Ground-state bootstrap of coupled anharmonic modes

On the whole of ℝ², with ħ = 1, H = ½(p_x² + p_y²) + V and
  V = −0.5x² + 0.25x⁴ + y⁴ − 2xy².
Bound the ground energy E₀ on both sides.

Bounds, including derived ones, are rounded outwards (lower ones down, upper ones up). Widths, growth factors and percentages come from the printed numbers, and keep two significant digits.

The ground state is invariant under y → −y. The partial derivatives of V are
  V_x = x³ − 2y² − x
  V_y = 4y³ − 4xy
Stationarity, ⟨[H, O]⟩ = 0, gives
  O = xp_x: ⟨p_x²⟩ = ⟨x⁴⟩ − 2⟨xy²⟩ − ⟨x²⟩
  O = yp_y: ⟨p_y²⟩ = 4⟨y⁴⟩ − 4⟨xy²⟩
  O = p_x: ⟨x³⟩ − 2⟨y²⟩ − ⟨x⟩ = 0
So E₀ = ⟨ε⟩, with ε = 0.75x⁴ + 3y⁴ − 5xy² − x².

Every state has ⟨O†O⟩ ≥ 0, and the ground state also has ⟨O†[H, O]⟩ ≥ 0, as O cannot lower its energy. For O = ∂_x + W, with a polynomial W, these are ⟨P⟩ ≥ 0 and ⟨N⟩ ≥ 0, where
  P = xV_x + W² − W_x, N = ½V_xx − 2WV_x + 0.5|∇W|², and likewise in the other variables.

From below:
  O = ∂_x − 1.3 + 0.6x + 0.6x² − 0.8y²: P₁ = 1.36x⁴ − 0.96x²y² + 0.64y⁴ + 0.72x³ − 2.96xy² − 2.2x² + 2.08y² − 2.76x + 1.09
  O = ∂_y + 0.9y − 0.3xy: P₂ = 0.09x²y² + 4y⁴ − 4.54xy² + 0.81y² + 0.3x − 0.9
  ε − 0.5P₁ − 0.5P₂ = 0.07x⁴ + 0.435x²y² + 0.68y⁴ − 0.36x³ − 1.25xy² + 0.1x² − 1.445y² + 1.23x − 0.095
This equals −0.98 + Σ vᵀGv, where the positive pivots of G's Gaussian elimination show that it is a sum of squares:
  v = (y², x², x, 1), G = [0.68, 0.1945, −0.579, −0.748; 0.1945, 0.07, −0.18, −0.22; −0.579, −0.18, 0.54, 0.615; −0.748, −0.22, 0.615, 0.885], pivots ≈ 0.68, 0.014, 0.033, 0.036
  v = (xy, y), G = [0.046, −0.046; −0.046, 0.051], pivots ≈ 0.046, 0.0050
Hence E₀ ≥ −0.98.

From above:
  O = ∂_x + 1.3x: N₃ = −2.6x⁴ + 5.2xy² + 4.1x² + 0.345
  O = ∂_y + 2.4y: N₄ = −19.2y⁴ + 19.2xy² + 6y² − 2x + 2.88
  −ε − 0.38N₃ − 0.16N₄ − 0.47V_x = 0.238x⁴ + 0.072y⁴ − 0.47x³ − 0.048xy² − 0.558x² − 0.02y² + 0.79x − 0.5919
This equals −1.3 + vᵀGv:
  v = (y², x², x, 1), G = [0.072, 0, −0.024, −0.01; 0, 0.238, −0.235, −0.4; −0.024, −0.235, 0.242, 0.395; −0.01, −0.4, 0.395, 0.7081], pivots ≈ 0.072, 0.24, 0.0020, 0.029
Hence E₀ ≤ 1.3.

Give weight 1 to x and y and weight 2 to each momentum. Both conditions, for all O up to a total weight, and stationarity, for products of two such O, form a semidefinite program in the moments. Its least and greatest ⟨H⟩ bound E₀, and its duals are checked exactly. The width between the bounds is relative to the zero-point energy, E₀ − min V ≈ 2.46.

constraints | free moments | lower | upper | width | seconds
⟨V⟩ with position moments only | 8 | −2.2501 | none | — | 0.02
weight 2, without ⟨O†[H, O]⟩ ≥ 0 | 7 | −0.85 | none | — | 0.03
weight 2 (8 operators) | 10 | −0.85 | 1.11 | 0.80 | 0.05
weight 3 (16 operators) | 20 | 0.145 | 0.56 | 0.17 | 0.08
weight 4 (30 operators) | 30 | 0.2087 | 0.306 | 0.040 | 0.2
weight 5 (50 operators) | 48 | 0.210136 | 0.21076 | 2.5×10⁻⁴ | 0.7
weight 6 (80 operators) | 65 | 0.21016033 | 0.2101625 | 8.8×10⁻⁷ | 3
weight 7 (120 operators) | 93 | 0.21016055 | 0.21016057 | 8.1×10⁻⁹ | 12

Trial states give E₀ ≤ 0.35 (Hartree product) and E₀ ≤ 0.21016056 (44 oscillator states a variable). The bootstrap's upper bound passes the first at weight 4.

With constraints left out at weight 5, each bound's distance from the opposite end of the best interval, [0.21016055, 0.21016056], grows by the factor in brackets:

restriction | lower | upper
momenta appear in no product | 0.125 (×3500) | 0.80 (×980)
⟨O†O⟩ only without momenta | 0.2078 (×96) | 0.232 (×36)
⟨O†[H, O]⟩ ≥ 0 only to weight 4, stationarity kept | 0.2087 (×59) | 0.306 (×160)
⟨O†O⟩ only to weight 4 | 0.20986 (×12) | 0.2176 (×12)
no O of weight 5 acts on y | 0.20934 (×33) | 0.273 (×100)

The same constraints bound other means. The further columns are uncertified.

mean of | certified at weight 5 | a loose optimum at weight 2, without ⟨O†[H, O]⟩ ≥ 0 | Hartree product state
x | [1.15722, 1.15790] | 1.50 | 1.18
x² | [1.7156, 1.7169] | 2.64 | 1.67
y² | [0.78555, 0.78638] | 1.55 | 0.70
x²y² | [1.7154, 1.7180] | 4.09 | 1.16
x⁴ | [4.7357, 4.7405] | 8.80 | 4.27
p_x² | [0.86805, 0.86879] | 1.22 | 0.95

The covariance of x² and y² is in [0.3652, 0.3704], so they are correlated. A Gaussian with variances 0.29 and 0.44, centred at (1, 0), gives E₀ ≤ 0.520, above the best upper bound by 13% of the zero-point energy. The harmonic approximation min V + ½Σω, with min V ≈ −2.25 and ω ≈ 2.21, 4.12, gives 0.915, which is provably too high.